A lower bound from overlapping impurity models for a 12-site piece of the triangular lattice in the Hubbard model

The sites, with one orbital each, lie on a triangular grid:

             1
       2   3   4
 5   6   7       8
       9  10  11
            12

The 18 nearest-neighbour bonds are 2–3–4, 5–6–7, 9–10–11–12, 1–3, 1–4, 2–6, 2–7, 3–7, 4–8, 6–9, 7–9, 7–10, 8–11 and 10–12. The Hamiltonian is H = −t Σ hᵢⱼ + U Σ nᵢ↑nᵢ↓, where hᵢⱼ = Σσ (c†ᵢσ cⱼσ + h.c.) hops along a bond. Here t = 1 and U = 3, so energies are in units of t.

We bound E₀, the lowest energy of this finite lattice model with 13 electrons, by writing H as small impurity models plus free electrons.

Bounds are rounded outwards (lower ones down, upper ones up). Gaps and their percentages come from the printed numbers.

The one-electron levels are −3.473, −2.170, −2.050, −0.720, −0.311, −0.150, 0.856, 1, 1.481, 1.564, 1.738 and 2.236, so 13 free electrons leave an open shell, with one in the orbital at 0.856. The best determinant found gives −6.607 and a Lanczos vector of spin 1/2 over 731,808 determinants gives E₀ ≤ −7.762. The difference, 1.155, serves as the correlation energy.

Let P be the spin-summed density matrix of free electrons at a temperature τ. For τ = 1, the best of seven tried for single sites, the chemical potential is 0.42 and the occupations, each rounded from its full value, are 1.96, 1.86, 1.84, 1.51, 1.35, 1.28, 0.78, 0.72, 0.51, 0.48, 0.42 and 0.28. In P, site i is tied to just one other orbital, its bath fᵢ ∝ Σ Pᵢⱼcⱼ over j ≠ i. Since 3n↑n↓ = 1.5(n − 1)² + 1.5(n − 1), we take from H, for each site, the two-orbital piece 1.5(nᵢ − 1)² − vΣσ(c†ᵢσfᵢσ + h.c.) + a(nᵢ − 1) + b(Σσ f†ᵢσfᵢσ − 1), with fᵢ normalized. What remains has no interaction, and the lowest energies of all the parts add up to a lower bound, although the fᵢ overlap. A piece's lowest energy is taken over all electron numbers. Below, fᵢ is row i of 100P, rounded and without its smallest entries, for the first of the equivalent sites; v, a and b are tuned; and the slack is the piece's mean in the symmetry-averaged trial state less its bound.

sites | fᵢ ∝ | v | a | b | energy ≥ | slack
1, 12 | 36c₄ + 35c₃ − 5c₂ − 5c₈ − 4c₇ − 2c₆ − 2c₁₁ | 0.56 | −0.84 | −0.37 | −0.6218 | 0.091
2, 9 | 33c₃ + 31c₆ + 31c₇ − 10c₉ − 7c₁₀ − 5c₁ − 5c₄ − 3c₅ | 0.62 | −0.76 | −0.44 | −0.7105 | 0.100
3, 10 | 35c₁ + 33c₂ + 33c₄ + 31c₇ − 7c₆ − 7c₉ − 4c₈ − 3c₅ − 2c₁₀ − 2c₁₁ | 0.76 | −0.66 | −0.62 | −0.9452 | 0.114
4, 11 | 38c₈ + 36c₁ + 33c₃ − 5c₂ − 4c₇ − 2c₆ − 2c₁₀ − 2c₁₂ | 0.71 | −0.81 | −0.54 | −0.8644 | 0.094
5 | 40c₆ − 5c₇ − 3c₂ − 3c₃ − 3c₉ − 3c₁₀ | 0.32 | −1.06 | −0.16 | −0.3027 | 0.090
6 | 40c₅ + 31c₂ + 31c₉ + 27c₇ − 7c₃ − 7c₁₀ − 2c₁ − 2c₄ + 2c₈ − 2c₁₁ − 2c₁₂ | 0.68 | −0.76 | −0.51 | −0.8102 | 0.108
7 | 31c₂ + 31c₃ + 31c₉ + 31c₁₀ + 27c₆ − 5c₅ − 4c₁ − 4c₄ − 4c₁₁ − 4c₁₂ − 3c₈ | 0.86 | −0.6 | −0.76 | −1.1294 | 0.129
8 | 38c₄ + 38c₁₁ − 5c₁ − 5c₁₂ − 4c₃ − 4c₁₀ − 3c₇ + 2c₆ | 0.6 | −0.89 | −0.24 | −0.7124 | 0.091

The 12 pieces add up to at least −9.2385. H's one-body matrix less theirs has eigenvalues e = 0.454, 1.030, 1.138, 1.176, 1.178 (twice), 1.183, 1.184, 1.391, 1.433, 1.646 and 2.069, and the remainder is Σ e(n − 1) over those orbitals, plus (U/2)(13 − 12) = 1.5. With 13 electrons Σ e(n − 1) is at least −1.570, so E₀ ≥ 1.5 − 1.57 − 9.2385 = −9.3085. The 12 pieces' slacks add up to 1.216, which is 79% of the 1.5465 between this and the upper bound.

With P unrounded, τ sets how far the baths reach. A piece can also be a bond with its baths (orthogonalized to it and each other), any one-body terms and tuned shares of U. Each bound is found and verified in about 0.2 s for sites and 0.9 s for bonds, and gaps are shares of the correlation energy.

τ | neighbours' share of Σ Pᵢⱼ², i ≠ j | E₀ ≥ from 12 sites | gap | E₀ ≥ from 18 bonds | gap
0.1 | 81% | −9.752 | 172% | −8.753 | 86%
0.2 | 82% | −9.710 | 169% | −8.730 | 84%
0.3 | 84% | −9.644 | 163% | −8.713 | 82%
0.5 | 90% | −9.469 | 148% | −8.678 | 79%
0.7 | 94% | −9.337 | 136% | −8.665 | 78%
1 | 97% | −9.274 | 131% | −8.682 | 80%
2 | 99% | −9.395 | 141% | −8.788 | 89%

Without baths, the bounds and gaps are −13.799 (523%) for sites, −12.523 (412%) for bonds, −10.036 (197%) for triples and −9.140 (119%) for connected sets of four. At best, −8.665 ≤ E₀ ≤ −7.762. At other U, the best of those temperatures give:

U | best determinant | E₀ ≤ | τ | E₀ ≥ from sites | gap | τ | E₀ ≥ from bonds | gap
0.5 | −15.0965 | −15.1341 | 0.2 | −15.3567 | 592% | 0.1 | −15.2298 | 255%
1 | −13.313 | −13.466 | 0.2 | −13.933 | 305% | 0.1 | −13.690 | 146%
2 | −9.795 | −10.406 | 0.7 | −11.427 | 167% | 0.2 | −10.980 | 94%
4 | −3.871 | −5.471 | 1 | −7.448 | 124% | 1 | −6.642 | 73%
8 | 2.816 | 1.323 | 2 | −1.790 | 209% | 2 | −0.431 | 117%